Casimir inequalities for a spin-½ Heisenberg strip with four sites, one triangle and one pentagon per cell

Each cell n ∈ ℤ has spins aₙ, bₙ, cₙ and dₙ of length ½ (ħ = 1), and

H = Σₙ [3 (aₙ·bₙ + cₙ·dₙ + dₙ·bₙ₊₁) + 4 (aₙ·cₙ + aₙ·dₙ + bₙ·aₙ₊₁)].

Bound the ground-state energy per cell, e, in exact rationals by adding angular momenta.

Bounds and percentage ranges are rounded outwards (lower ends down, upper ends up), but a fraction's decimal after ≈ is rounded to the nearest. The gap and percentages come from the printed bounds.

Averaged over n, let x = ⟨aₙ·bₙ⟩, y = ⟨aₙ·cₙ⟩, z = ⟨aₙ·dₙ⟩, u = ⟨bₙ·aₙ₊₁⟩, v = ⟨cₙ·dₙ⟩ and w = ⟨dₙ·bₙ₊₁⟩, so that e = 3x + 4y + 4z + 4u + 3v + 3w. A block here is two groups of spins, with one coupling inside each and one between them. The pairs in a group of total length A add up to [A(A + 1) − Σs(s + 1)]/2, and groups of lengths A ≥ B have a scalar product in [−B(A + 1), AB]. A block's lowest level is a linear inequality on the means, and a linear program combines these.

Single bonds give x ≥ −3/4, y ≥ −3/4, z ≥ −3/4, u ≥ −3/4, v ≥ −3/4 and w ≥ −3/4, so e ≥ −9/4 − 3 − 3 − 3 − 9/4 − 9/4 = −63/4 = −15.75.

Blocks of three spins:
- a₁·(b₁ + d₁) ≥ −½×(1 + 1), so x + z ≥ −1 (the last optimum had −3/2).
- b₁·(a₁ + a₂) ≥ −½×(1 + 1), so x + u ≥ −1 (was −3/2).
- b₂·(d₁ + a₂) ≥ −½×(1 + 1), so x + w ≥ −1 (was −3/2).
- (a₁ + c₁ + d₁)² ≥ 3/4 (spin ½ or more) puts its three pairs' sum at or above (3/4 − 3×3/4)/2, so y + z + v ≥ −3/4 (was −9/4).
- a₂·(b₁ + c₂) ≥ −½×(1 + 1), so y + u ≥ −1 (was −3/2).
- b₂·(d₁ + a₃) ≥ −½×(1 + 1), so u + w ≥ −1 (was −3/2).
Then e = (x + z) + (x + u) + (x + w) + 3(y + z + v) + (y + u) + 2(u + w) ≥ −1 − 1 − 1 − 9/4 − 1 − 2 = −33/4 = −8.25. An optimal point is x = −1/2, y = −1/2, z = −1/2, u = −1/2, v = 1/4, w = −1/2.

Blocks of four spins:
- b₂·(d₁ + a₂ + a₃) ≥ −½×(3/2 + 1), so x + u + w ≥ −5/4 (was −3/2).
- a₂·(b₁ + c₂ + d₂) ≥ −½×(3/2 + 1), so y + z + u ≥ −5/4 (was −3/2).
Then e = 3(x + u + w) + (y + z + u) + 3(y + z + v) ≥ −15/4 − 5/4 − 9/4 = −29/4 = −7.25. An optimal point is x = −1/4, y = −1/4, z = −1/4, u = −3/4, v = −1/4, w = −1/4. Such blocks of five or six gain nothing in x, y, z, u, v and w alone.

Bring in the uncoupled p = ⟨dₙ·aₙ₊₁⟩, q = ⟨aₙ·aₙ₊₁⟩ and r = ⟨dₙ·aₙ₊₂⟩, which must cancel in the end:
- With d₁ + a₂ + a₃ of length ½ or 3/2, 3 b₂·(d₁ + a₂ + a₃) + d₁·a₂ + d₁·a₃ + a₂·a₃ is at least −9/4 − 3/4 = −3 or −15/4 + 3/4 = −3, so 3x + 3u + 3w + p + q + r ≥ −3.
- With a₁ + d₁ of length 0 or 1, −2 a₂·(a₁ + d₁) + a₁·d₁ is at least 0 − 3/4 = −3/4 or −1 + 1/4 = −3/4, so z − 2p − 2q ≥ −3/4.
- d₁·a₃ ≤ ½×½, so r ≤ 1/4.
Then e = (3x + 3u + 3w + p + q + r) + (1/2)(y + z + u) + 3(y + z + v) + (1/2)(y + u) + (1/2)(z − 2p − 2q) − r ≥ −3 − 5/8 − 9/4 − 1/2 − 3/8 − 1/4 = −7. An optimal point is x = −1/6, y = −3/4, z = −1/4, u = −1/4, v = 1/4, w = −3/4, p = 1/6, q = 1/12, r = 1/4.

All two-group blocks of up to six among seven consecutive spins (ordered a₁, b₁, c₁, d₁, a₂, …), with 24 unknowns, give e ≥ −1359/196 ≈ −6.9337 from 18 inequalities, a separate certificate that is not printed. The uncoupled p, q and r were picked with hindsight, by trying subsets of the means in this program's certificate.

From above, take products of blocks in which two groups at full length are coupled to their least total spin. The projection theorem gives the moments, and a bond between blocks has their product. Periods of 1 and 2 cells were searched.
- Single spins, repeated every cell: point a₁, d₁ up and b₁, c₁ down. Then x = −1/4, y = −1/4, z = 1/4, u = −1/4, v = −1/4 and w = −1/4, so e ≤ −13/4 = −3.25.
- Pairs, repeated every cell: couple b₁ with a₂ to a singlet, so that ⟨b₁·a₂⟩ = −3/4; likewise c₁ with d₁. Then x = 0, y = 0, z = 0, u = −3/4, v = −3/4 and w = 0, so e ≤ −21/4 = −5.25.
- Up to five spins, repeated every cell: couple d₁ + a₃ (spin 1) with b₂ + c₃ (spin 1) to a singlet, so that, for example, ⟨d₁·b₂⟩ = −1/2. Then x = 0, y = −1/2, z = 0, u = −1/2, v = 0 and w = −1/2, so e ≤ −11/2 = −5.5.

Numerically, locally translation-invariant density matrices on 11 spins certify e ≥ −6.216 (0.7 s for the best cluster tried), and a matrix-product state of bond dimension 32 certifies e ≤ −6.136 (0.9 s). The gap between the rational bounds −1359/196 (from all two-group blocks) and −11/2 is 1.43, about 23% of |e| ≈ 6.136. By the numerical bounds, the rational lower bound's own error is 50 to 56% of that gap.

The matrix-product state has x = −0.1829, y = −0.5878, z = −0.0286, u = −0.3059, v = −0.0536, w = −0.5794, p = 0.1268, q = 0.0632 and r = 0.1974 (uncertified). Its excess over −7 is the sum of each inequality's slack times its multiplier:

inequality | slack | multiplier | product
3x + 3u + 3w + p + q + r ≥ −3 | 0.1828 | 1 | 0.1828
y + z + u ≥ −5/4 | 0.3277 | 1/2 | 0.1639
y + z + v ≥ −3/4 | 0.0800 | 3 | 0.2400
y + u ≥ −1 | 0.1063 | 1/2 | 0.0532
z − 2p − 2q ≥ −3/4 | 0.3414 | 1/2 | 0.1707
r ≤ 1/4 | 0.0526 | 1 | 0.0526

These products, from the rounded means, add up to 0.8632.

With coupling J on the x, v and w bonds, e = Jx + 4y + 4z + 4u + Jv + Jw. Leaving out the uncoupled pairs, the inequalities above give:

J | optimal x, y, z, u, v, w | e ≥
0 to 4 | −1/4, −3/4, −1/4, −1/4, 1/4, −3/4 | −5 − (3/4)J
4 to 16 | −3/4, −1/4, 1/4, −1/4, −3/4, −1/4 | −1 − (7/4)J